Band bottom of a face-centred orthorhombic array of quantum dots with space group Fmmm

A particle in the infinite continuum has H = −∇²/(4π²) + V. The cell is spanned by perpendicular vectors of lengths 1, 1.25 and 1.5, with extra translations (0, 1/2, 1/2), (1/2, 0, 1/2) and (1/2, 1/2, 0). With centres in fractional coordinates, V = −4 in a ball of radius 0.33 centred at (0, 0, 0); and V = 0 elsewhere. Bound its least energy E₀.

Bounds are rounded outwards (lower ones down, upper ones up), and each term in a sum's upper bound is rounded up. Percentage widths come from the printed numbers.

The balls fill f = 4×(4π/3)×0.33³/1.875 ≈ 0.321136 of the cell. So ⟨V⟩ ≈ −1.2845, its variance is σ² ≈ 3.488, and −4 ≤ E₀ ≤ −1.28. Wave vectors are listed in the reciprocal basis, so exp(2πi G·r) is periodic for integers G = (h, j, l) that are all even or all odd, and |G|² = h² + 0.64j² + (4/9)l². The ground state is periodic, and every wave but the constant has kinetic energy t = |G|² ≥ 16/9. Temple's bound fails, since 16/9 − 4 doesn't exceed ⟨V⟩. Capping all those t at 16/9 lowers H to 16/9 + V minus 16/9 times the projector on the constant. So E is a lower bound if 16/9 + V − E is positive, with harmonic mean at least 16/9. At E = −2.99 that mean is 1/(0.321136/(16/9 − 1.01) + 0.678864/(16/9 + 2.99)) ≈ 1.784.

The Fourier coefficients are V(G) = V f F S, where F = 3(sin x − x cos x)/x³ at x = 2π|G| × radius, and S is the mean of exp(−2πi G·r) over the centres. Let w sum |V(G)|² over a set of equivalent G, so that by Parseval the w total σ². Off the constant, H ≥ t − 4, so by the Schur complement any E below −20/9 with Σ w/(t − 4 − E) ≤ ⟨V⟩ − E is a lower bound. Try E = −3.29, with F and w calculated from unrounded values:

G | count | t | x | F | S | w | w/(t − 0.71) ≤
(0, 0, 2) | 2 | 16/9 | 2.76 | 0.417 | 1 | 0.57445 | 0.538
(1, 1, 1) | 8 | 469/225 | 2.99 | 0.348 | 1 | 1.595 | 1.161
(0, 2, 0) | 2 | 2.56 | 3.32 | 0.254 | 1 | 0.2129 | 0.116
(2, 0, 0) | 2 | 4 | 4.15 | 0.058 | 1 | 0.0111 | 0.004
(0, 2, 2) | 4 | 976/225 | 4.32 | 0.027 | 1 | 0.00494 | 0.002
(1, 1, 3) | 8 | 5.64 | 4.92 | −0.051 | 1 | 0.0338 | 0.007
(2, 0, 2) | 4 | 52/9 | 4.98 | −0.056 | 1 | 0.0205 | 0.005
(2, 2, 0) | 4 | 6.56 | 5.31 | −0.076 | 1 | 0.0386 | 0.007

The remaining 0.997, or 29% of σ², has t ≥ 64/9 and adds at most 0.156. The total, 1.996, is under ⟨V⟩ − E ≥ 2.005, so E₀ ≥ −3.29, which is worse than −2.99.

In real space, cut out a ball of radius 0.4 around each dot, with a free (Neumann) wall, which can only lower the energy. These don't overlap, and H ≥ 0 between them. At E = −2.87 the radial solution sin(qr)/r has q ≈ 6.679, no node, and u′/u ≈ −7.93 at r = 0.33. The outer solution, with decay rate 10.644 and no slope at the wall, has the lower value −8.00 there. Joined, they make a positive u with Hu ≥ Eu, so E₀ ≥ −2.87, which is better than −2.99.

Now keep all waves below t = Λ, and write [g] for a function's matrix in them. Schur's bound subtracts ([V²] − [V]²)/(Λ − 4 − E) from [V]. Capping the kinetic energy at Λ replaces [V] by [1/(Λ + V − E)]⁻¹ − Λ + E, since a positive g is at least [1/g]⁻¹. Either way, E is a lower bound if t plus that matrix has no eigenvalue below E.

waves | Λ | Ritz (upper) | Schur | capped | width/(⟨V⟩ − E₀) | time
1 | 16/9 | −1.28 | −3.68 | −2.99 | 127% | 4 ms
13 | 4 | −2.53 | −2.94 | −2.74 | 16% | 4 ms
53 | 9.67 | −2.603 | −2.678 | −2.660 | 4.2% | 8 ms
155 | 18.6 | −2.620 | −2.643 | −2.641 | 1.6% | 31 ms
399 | 34.8 | −2.6249 | −2.6333 | −2.6328 | 0.59% | 0.2 s
997 | 64.0 | −2.6268 | −2.6299 | −2.6298 | 0.22% | 2.0 s

So −2.6298 ≤ E₀ ≤ −2.6268. From 155 waves on, the width falls about as Λ^−1.6. The Ritz state has kinetic energy 0.90, and 88% of its weight in the balls, which fill 32%.

Second-order perturbation theory has Σw/t ≈ 0.323 + 0.765 + 0.083 + 0.003 + 0.001 + 0.006 + 0.004 + 0.006, plus at most 0.141. Its energy, in [−2.62, −2.47], is provably too high.

At other strengths:

V scaled by | ⟨V⟩ | capped, one wave | E₀ from 399 waves
−1 | 1.28 | 0.42 | [0.613, 0.621]
0.25 | −0.32 | −0.47 | [−0.411, −0.409]
1 | −1.28 | −2.99 | [−2.6328, −2.6249]
4 | −5.14 | −14.84 | [−14.205, −14.169]